Second-order bounds on the electric field gradient at N in cis-diazene

cis-Diazene, HNNH, is a chain H–N–N–H with dihedral angle τ (0° is cis), with its middle bond along z, lying in the yz plane when planar. It has N–H = 1.05 Å, N–N = 1.23 Å, ∠HNN = 113° and τ = 0°. Ĥ is the Coulomb Hamiltonian of 10 electrons (6 more are frozen) in 9 orbitals: 2b₂² 3a₁² 4a₁² 1b₁² 3b₂² of Hartree–Fock (RHF) in cc-pVDZ, and the 4 virtual combinations closest to the STO-3G space. Its rounded integrals define a finite-basis problem, not the continuum one. Energies are in Eh, with totals counted from E(RHF) = −109.997 Eh. The Fock levels are 2b₂ −0.916 (73% on N), 3a₁ −0.748 (70% on N), 4a₁ −0.570 (100% on N), 1b₁ −0.517 (100% on N), 3b₂ −0.399 (80% on N), 1a₂ 0.214 (100% on N), 5a₁ 0.457 (61% on H), 4b₂ 0.636 (52% on H) and 5b₂ 0.841 (99% on N). Percentages are uncertified weights of orbitals on sets of like atoms and, below, of vectors in excitations i → a of the RHF determinant (only the largest are listed).

ψ is the lowest of 1402 ¹A₁ states (in C₂v), and A is the electric field gradient at N, Σq(3x² − r²)/r⁵ over all other charges q, about that nucleus, averaged over the 2 such atoms (in a.u.). Operators are projected on these states. Enclose ⟨A⟩ in ψ with a width quadratic in the error of the trial states φ: Ritz vectors in the Hartree–Fock determinant's Krylov spaces. A sharp floor under the second level may be used. Bounds are rounded outwards. Widths are taken from the printed bounds; other table entries, intermediate steps and diagnostics use unrounded values.

As exceptions, shares of the width and ratios quoted in the text come from the printed numbers. The bound s on the sine of φ's angle to ψ is rounded up.

The one-electron matrix of A has the rounded eigenvalues −1.67, −0.89, −0.02, 0.04, 0.06, 0.55, 0.79, 0.89, 1.17, and the nuclei and frozen electrons add −0.20. Filling the unrounded ones from either end with 5 pairs gives A₋ = −5.2 ≤ A ≤ A₊ = 6.8. The second ¹A₁ level (82% 3b₂² → 1a₂²), rounded down, is β = 0.306. A verified Cholesky factorization of Ĥ − β plus a rank-one term proves that only ψ lies below it (this step needs the whole matrix, and is not timed below). Let E and a be the means in φ, r = (Ĥ − E)φ, σ = ‖r‖ and f = (A − a)φ. By Temple and Eckart, the sine of φ's angle to ψ is at most s = σ/√(σ² + (β − E)²).

For x ⊥ φ, subtracting [Ĥ, |x⟩⟨φ| − |φ⟩⟨x|] from A leaves ⟨A⟩ unchanged since ψ is an eigenstate (the hypervirial theorem). In φ, the mean becomes a′ = a − 2⟨r, x⟩ and the spread ρ = ‖f − Kx‖, where K is Ĥ − E projected off φ. Splitting ψ along and across φ then puts ⟨A⟩ between a′ ∓ 2sρ + s²(A∓ − a′ ∓ 2σ‖x‖), and solving Kx ≈ f removes the term linear in s.

Krylov 8 has E = −0.1142 and σ = 0.006616, so s = 0.006616/√(0.006616² + 0.4202²) ≈ 0.0158. It has a = 0.90903, ‖f‖ = 0.9122 and ⟨r, f⟩ = 0.000258. On f, K has mean 0.95967 and root mean square 1.0146, so the best multiple is x = (0.95967/1.0146²) f = 0.932 f, with ρ = 0.9122×√(1 − (0.95967/1.0146)²) ≈ 0.296. With x minimizing ρ among m vectors f, Kf, …:
m | ms | ρ | ‖x‖ | a′ | 2sρ | lower | upper
0 | – | 0.912 | 0 | 0.90903 | 0.0287 | 0.878 | 0.940
1 | 4 | 0.296 | 0.850 | 0.90855 | 0.00932 | 0.897 | 0.920
2 | 9 | 0.138 | 1.00 | 0.90829 | 0.00434 | 0.902 | 0.915
4 | 16 | 0.0469 | 1.07 | 0.90783 | 0.00148 | 0.9048 | 0.9108
8 | 23 | 0.00882 | 1.09 | 0.90751 | 0.000278 | 0.9057 | 0.9093
16 | 34 | 0.000143 | 1.09 | 0.90744 | 4.52×10⁻⁶ | 0.9059 | 0.9090

At m = 16 the bounds are 0.90744 − 4.52×10⁻⁶ − 0.000248×(6.11 + 0.014) and 0.90744 + 4.52×10⁻⁶ + 0.000248×(5.89 + 0.014). The two terms in ρ are then 0.29% of the width, against 93% at m = 0. The last x is 43% 3b₂ → 4b₂, 18% 3a₁ → 5a₁ and 7.8% 1b₁² → 1a₂², and its largest contributions to a′ − a are −0.0017 (3b₂ → 4b₂), −0.0010 (3b₂² → 1a₂²) and 0.00061 (3a₁ → 5a₁).

Diagonalization gives 0.90731, from which these errors are counted. Each row uses the first m within 15% of its best width, and the last column divides its width by 0.110, the distance from RHF's 1.017 to the uncertified true 0.907 (A₋ or A₊ marks a bound no better than that):
φ | dimension | σ | s | error of a | of the last a′ | width at m = 0 | m used | lower | upper | relative width
RHF | 1 | 0.437 | 0.820 | 0.11 | 0.044 | 12 | 1 | −5 | A₊ | 110
Krylov 2 | 2 | 0.180 | 0.409 | 0.099 | 0.014 | 3.5 | 2 | −0.3 | 2.2 | 23
Krylov 4 | 4 | 0.0628 | 0.149 | 0.037 | 0.0023 | 0.80 | 4 | 0.75 | 1.06 | 2.8
Krylov 6 | 6 | 0.0229 | 0.0546 | 0.0077 | 0.00042 | 0.25 | 8 | 0.888 | 0.927 | 0.35
Krylov 8 | 8 | 0.00662 | 0.0158 | 0.0017 | 0.00013 | 0.062 | 16 | 0.9059 | 0.9090 | 0.028
Krylov 12 | 12 | 0.00150 | 0.00358 | 0.00014 | 5.6×10⁻⁶ | 0.015 | 16 | 0.90724 | 0.90740 | 0.0015

From Krylov 2 to Krylov 12, s falls 110-fold, the plain width 230-fold and the corrected one 16000-fold. The RHF value, 1.017399, is first excluded by Krylov 6, and Krylov 12 proves that correlation in this space lowers ⟨A⟩ by 0.10999 to 0.11016 a.u. ⟨A⟩ is positive, as Krylov 4 is the first to prove. Of the uncertified shift, −0.110, changes of occupation (chiefly 3a₁ −0.026, 1b₁ −0.078, 3b₂ −0.025, 1a₂ +0.086 and 5a₁ +0.028) supply −0.061. The other −0.049 is off-diagonal, A_pq times the density matrix, with its largest terms from 3b₂–4b₂ (2×0.424×(−0.0384) ≈ −0.033) and 2b₂–5b₂ (2×0.292×(−0.0194) ≈ −0.011).

Changing N–N from 1.23 Å, with new orbitals, Krylov 12 gives:
N–N | RHF | range | s | m | ρ | a′ | lower | upper
1.10 Å | 0.98 | [−5.5, 7.1] | 0.0025 | 16 | 0.00012 | 0.899053 | 0.899013 | 0.899091
1.40 Å | 0.98 | [−5, 6.4] | 0.0037 | 16 | 0.00021 | 0.83745 | 0.83737 | 0.83753
1.50 Å | 0.94 | [−4.9, 6.3] | 0.0047 | 16 | 0.00028 | 0.77590 | 0.77577 | 0.77603

So ⟨A⟩ is higher at 1.23 Å than at any other value shown.